Magnetization steps of spins 1 on a sawtooth chain of 5 triangles

All 11 sites have spin s = 1. H = Σ J Sᵢ·Sⱼ over 15 bonds:
J = 3 on 1–2, 2–3, 3–4, 4–5, 5–6, 6–7, 7–8, 8–9, 9–10, 10–11
J = 1 on 1–3, 3–5, 5–7, 7–9, 9–11
Bound the lowest energy E(S) of each total spin. With M the total Sᶻ, which M are provably the ground state's in H − hM?

Bounds on E(S) are rounded outwards (lower ones down, upper ones up), and the largest ε is rounded up. Gaps, steps and percentages come from the printed numbers.

The polarized state has E(11) = 10×3 + 5×1 = 35. A magnon Σ uᵢS⁻ᵢ lowers this by ε if εuᵢ = Σⱼ J sⱼ(uᵢ − uⱼ). Here Σⱼ J sⱼ is 4 on {1,11}, 6 on {2,4,6,8,10} and 8 on {3,5,7,9}, which leads to ε(ε⁵ − 33ε⁴ + 390ε³ − 1940ε² + 3525ε − 1125)(ε⁵ − 37ε⁴ + 510ε³ − 3192ε² + 8685ε − 7425) = 0. The largest ε is just under 11.9069. With each spin split into 2s spins 1/2, magnons are bosons whose hard cores and SᶻSᶻ repulsion (J > 0) only raise the energy, so E(11 − k) ≥ 35 − 11.9069k, and ε is the saturation field.

For S = 2, split H − 2M into solvable pieces, whose minima add up to a lower bound. S(A) sums the spins on the sites A, and a ⊗ b → c gives the sizes of two spins and of their sum. M′ is a piece's own M:
  S₁·S₂ − M′ is least at 1 ⊗ 1 → 0: −2 − 1×0 = −2; likewise S₁₀·S₁₁
  S₂·S(1,3) is least at 1 ⊗ 2 → 1: −3; likewise S₁₀·S(9,11)
  S₃·S(2,4) is least at 1 ⊗ 2 → 1: −3; likewise S₉·S(8,10)
  S₄·S(3,5) is least at 1 ⊗ 2 → 1: −3; likewise S₈·S(7,9)
  S₅·S(4,6) − M′ is least at 1 ⊗ 2 → 1: −3 − 1×1 = −4; likewise S₇·S(6,8)
  S₆·S(5,7) is least at 1 ⊗ 2 → 1: −3
  0.5 S(1,2,3)² − M′ is least at spin 0: 0.5×0 − 1×0 = 0; likewise S(9,10,11)²
  0.5 S(3,4,5)² − M′ is least at spin 0: 0.5×0 − 1×0 = 0; likewise S(7,8,9)²
  0.5 S(5,6,7)² is least at spin 0: 0.5×0 = 0
Bonds in several pieces get their full J: 3×1 = 3 on 1–2, 2–3, 3–4, 4–5, 5–6 (and bonds equivalent by symmetry). The pieces' fields total 2×1 = 2 on every site. Subtract the squares' s(s+1) terms, 15. The sum is −2×2 − 2×3 − 2×3 − 2×3 − 2×4 − 3 − 15 = −48, so at M = S, E(S) ≥ −48 + 2S.

A moment bound minimizes ⟨H⟩ requiring only ⟨O†O⟩ ≥ 0 for spin polynomials O of a given degree, and that S² acts as S(S+1) in the moments used. From degree 2 it also uses two facts about a sector's lowest state: ⟨[H, Sᵢ·Sⱼ×Sₖ]⟩ = 0, and ⟨[O, [H, O]]⟩ ≥ 0 for O = Σ c Sᵢ·Sⱼ. At S = 2 the sizes are 30 (<0.1 s) and 820 (1 s) moments. Certified bounds on E(S), with the pieces retuned for each S:
S | multiplets | magnons ≥ | pieces ≥ | degree 1 ≥ | degree 2 ≥ | trial ≤
10 | 10 | 23.093 | 22.000 | 1.211 | 22.164 | 23.094
9 | 55 | 11.186 | 9.000 | −8.766 | 10.604 | 11.582
8 | 209 | −0.721 | −3.250 | −17.624 | 0.258 | 1.179
7 | 605 | −12.628 | −14.000 | −25.391 | −8.904 | −7.725
6 | 1397 | −24.535 | −23.200 | −32.094 | −16.896 | −15.589
5 | 2640 | −36.442 | −31.334 | −37.750 | −23.724 | −22.527
4 | 4125 | −48.349 | −38.000 | −42.366 | −29.425 | −28.265
3 | 5313 | −60.256 | −41.500 | −45.936 | −33.996 | −32.941
2 | 5500 | −72.163 | −44.000 | −48.462 | −37.303 | −36.368
1 | 4213 | −84.069 | −45.000 | −50.001 | −39.123 | −38.790
0 | 1585 | −95.976 | −45.000 | −49.247 | −39.050 | −38.707

Relative to the spectrum's width, about 35 + 38.79 = 73.79, the worst gaps to the trial energies are 78% for magnons (at S = 0), 13% for pieces (at S = 4), 30% for degree 1 (at S = 10) and 1.8% for degree 2 (at S = 6).

M = S is lowest wherever its trial energy − hS is below the lower bound − hS′ of every other spin S′. That proves these steps below saturation:
  M = 1 between h = −38.79 + 39.05 = 0.26 and −37.303 + 38.79 = 1.487
  M = 9 between h = 11.582 − 0.258 = 11.324 and 23.093 − 11.582 = 11.511
The widest of these, at 1/11 of the full M, spans 10% of the saturation field. The table leaves M = 0, 2, 3, 4, 5, 6, 7, 8 and 10 undecided.